Two-sided Dirac bounds for a quark with scalar confinement

In the continuum in two dimensions (ħ = c = 1, unit mass), the radial Dirac equations are G′ + κG/r = (1 + S + E − V)F and F′ − κF/r = (1 + S − E + V)G, with V = −0.3/r and S = 2r^(3/2). The less singular solution is taken at r = 0. Bound the lowest level above −1 for κ = −1/2, κ = −3/2 and κ = 1/2. Errors are relative to E.

Bounds are rounded outwards (lower ones down, upper ones up). Errors come from the printed numbers.

Eliminating F shows that Q = ∫[(G′ + κG/r)²/(1 + S + E − V) + (1 + S − E + V)G²] dr vanishes on an eigenfunction. Its denominator is positive for E > −1, as V ≤ S. Completing the square with any guess y(r) for −F/G gives Q ≥ ∫(1 + y²)(L − E)G² dr, where L = V + ((1 + S)(1 − y²) + y′ − 2κy/r)/(1 + y²). So E ≥ inf L. Since Q falls as E rises, any G with Q < 0 at a trial energy puts a level below it (Talman's minimax). Averages are taken in G². From a simple start, and with coefficients from convex optimization, each step adds the term that does best and can be rounded and proved in interval arithmetic, with near ties going to the shorter formula. A few of the others, picked by rank, are compared with it, using unrounded and uncertified optima. The tables give L at a few radii, the lower bound's error, and the time to round and prove it. Errors are measured from the middle of a validated node count's interval.

Take κ = −1/2.
1. With y = 0.5, L = V + (0.75(1 + S) + 0.5/r)/1.25 ≥ 1.12, tightest at r ≈ 0.32.
2. Adding r/(4 + r²) removes 98% of the error. That gain would be 95% as large with r/√(1 + r²) and 31% with r e^(−2r). With y = 0.334 + 1.666r/(4 + r²), y′ + y/r = 0.334/r + 13.328/(4 + r²)² and L ≥ 1.4491, tightest at r ≈ 0.19 and 0.88.
3. Adding r/√(0.25 + r²) removes 38% of the error. That gain would be 97% as large with r/(0.25 + r²) and 62% with r e^(−20r). With y = 1/3 + 1.6r/(4 + r²) + 0.0116r/√(0.25 + r²), y′ + y/r = 1/(3r) + 12.8/(4 + r²)² + 0.0464(1 + 2r²)/(1 + 4r²)^(3/2) and L ≥ 1.451, tightest at r ≈ 0.28 and 0.73.
4. Adding r e^(−r) removes 60% of the error. That gain would be 53% as large with e^(−20r) and 29% with e^(−50r). With y = 1/3 + 1.614r/(4 + r²) + 0.05r/√(0.25 + r²) − 0.0955r e^(−r), y′ + y/r = 1/(3r) + 12.912/(4 + r²)² + 0.2(1 + 2r²)/(1 + 4r²)^(3/2) + 0.0955(r − 2)e^(−r) and L ≥ 1.4529, tightest at r ≈ 0.12, 0.36 and 0.71.
A node count gives 1.45416 < E < 1.45417.
step | L(0.04) | L(0.18) | L(0.42) | L(0.74) | L(1) | error | time
1 | 3.11 | 1.25 | 1.16 | 1.50 | 1.90 | 23% | 20 ms
2 | 1.4704 | 1.4494 | 1.4552 | 1.4514 | 1.4518 | 0.35% | 0.1 s
3 | 1.4698 | 1.4527 | 1.4518 | 1.4511 | 1.4607 | 0.22% | 0.2 s
4 | 1.4547 | 1.4531 | 1.4530 | 1.4530 | 1.4592 | 0.087% | 0.4 s
G = √r e^(−2.3r) has ⟨V + S⟩ ≈ −0.70630 and ⟨2.3²/(2.526 + S − V)⟩ ≈ 1.23228, whose sum is below 0.526, so E ≤ 1.526 (4.9%). The Schrödinger equation gives about 2.286, rest mass included, which these bounds exclude even without the node count.

Take κ = −3/2.
1. With y = 0.4, L = V + (0.84(1 + S) + 1.2/r)/1.16 ≥ 2.61, tightest at r ≈ 0.65.
2. Adding r/(4 + r²) removes 95% of the error. That gain would be 97% as large with r/√(4 + r²). With y = 0.104 + 23r/(12(4 + r²)), y′ + 3y/r = 0.312/r + 23(8 + r²)/(6(4 + r²)²) and L ≥ 2.906, tightest at r ≈ 0.22 and 0.83.
3. Adding e^(−0.5r) removes 86% of the error. That gain would be 82% as large with r/√(4 + r²). With y = 0.72 + 0.765r/(4 + r²) − 0.6138e^(−0.5r), y′ + 3y/r = 2.16/r + 1.53(8 + r²)/(4 + r²)² + 0.3069(r − 6)e^(−0.5r)/r and L ≥ 2.9204, tightest at r ≈ 0.47 and 1.0.
A node count gives 2.92265 < E < 2.92266.
step | L(0.2) | L(0.47) | L(0.74) | L(1) | L(1.1) | error | time
1 | 4.53 | 2.75 | 2.64 | 2.91 | 3.06 | 11% | 20 ms
2 | 2.906 | 2.915 | 2.908 | 2.916 | 2.934 | 0.57% | 90 ms
3 | 2.9487 | 2.9206 | 2.9219 | 2.9205 | 2.9206 | 0.077% | 0.2 s
G = r^(3/2) e^(−2.7r) has ⟨V + S⟩ ≈ 0.8504 and ⟨2.7²/(4.09 + S − V)⟩ ≈ 1.2307, whose sum is below 2.09, so E ≤ 3.09 (5.7%). G = r^(3/2) e^(−8.56√(r² + 6.25)) has ⟨V + S⟩ ≈ 0.863809 and ⟨(8.56r/√(6.25 + r²))²/(3.9251 + S − V)⟩ ≈ 1.061287, whose sum is below 1.9251, so E ≤ 2.9251 (0.084%).

Take κ = 1/2.
1. With y = −0.5, L = V + (0.75(1 + S) + 0.5/r)/1.25 ≥ 1.12, tightest at r ≈ 0.31.
2. Adding 1/(0.2 + r) removes 91% of the error. That gain would be 98% as large with e^(−2r). With y = 0.8 − 0.758/(0.2 + r), y′ − y/r = −0.8/r + 3.79(1 + 10r)/(r(1 + 5r)²) and L ≥ 2.72, tightest at r ≈ 0.015 and 0.69.
3. Adding e^(−r) removes 90% of the error. That gain would be 98% as large with r/(4 + r²). With y = 0.96 − 0.6/(0.2 + r) − 0.668e^(−r), y′ − y/r = −0.96/r + 3(1 + 10r)/(r(1 + 5r)²) + 0.668(1 + r)e^(−r)/r and L ≥ 2.861, tightest at r ≈ 0.79.
A node count gives 2.8772 < E < 2.8773.
step | L(0.05) | L(0.26) | L(0.58) | L(0.95) | L(1) | error | time
1 | 2.61 | 1.14 | 1.30 | 1.82 | 1.90 | 61% | 10 ms
2 | 2.81 | 3.03 | 2.76 | 2.84 | 2.88 | 5.5% | 0.1 s
3 | 3.112 | 2.865 | 2.866 | 2.864 | 2.865 | 0.56% | 0.2 s
G = r^(3/2) e^(−3r) has ⟨V + S⟩ ≈ 0.5872 and ⟨(2/r − 3)²/(3.98 + S − V)⟩ ≈ 1.3916, whose sum is below 1.98, so E ≤ 2.98 (3.6%).

Without the node counts, the best bounds above put E(−3/2) − E(−1/2) between 1.394 and 1.473, and E(1/2) − E(−3/2) between −0.07 and 0.06, which leaves the sign of this spin–orbit splitting open.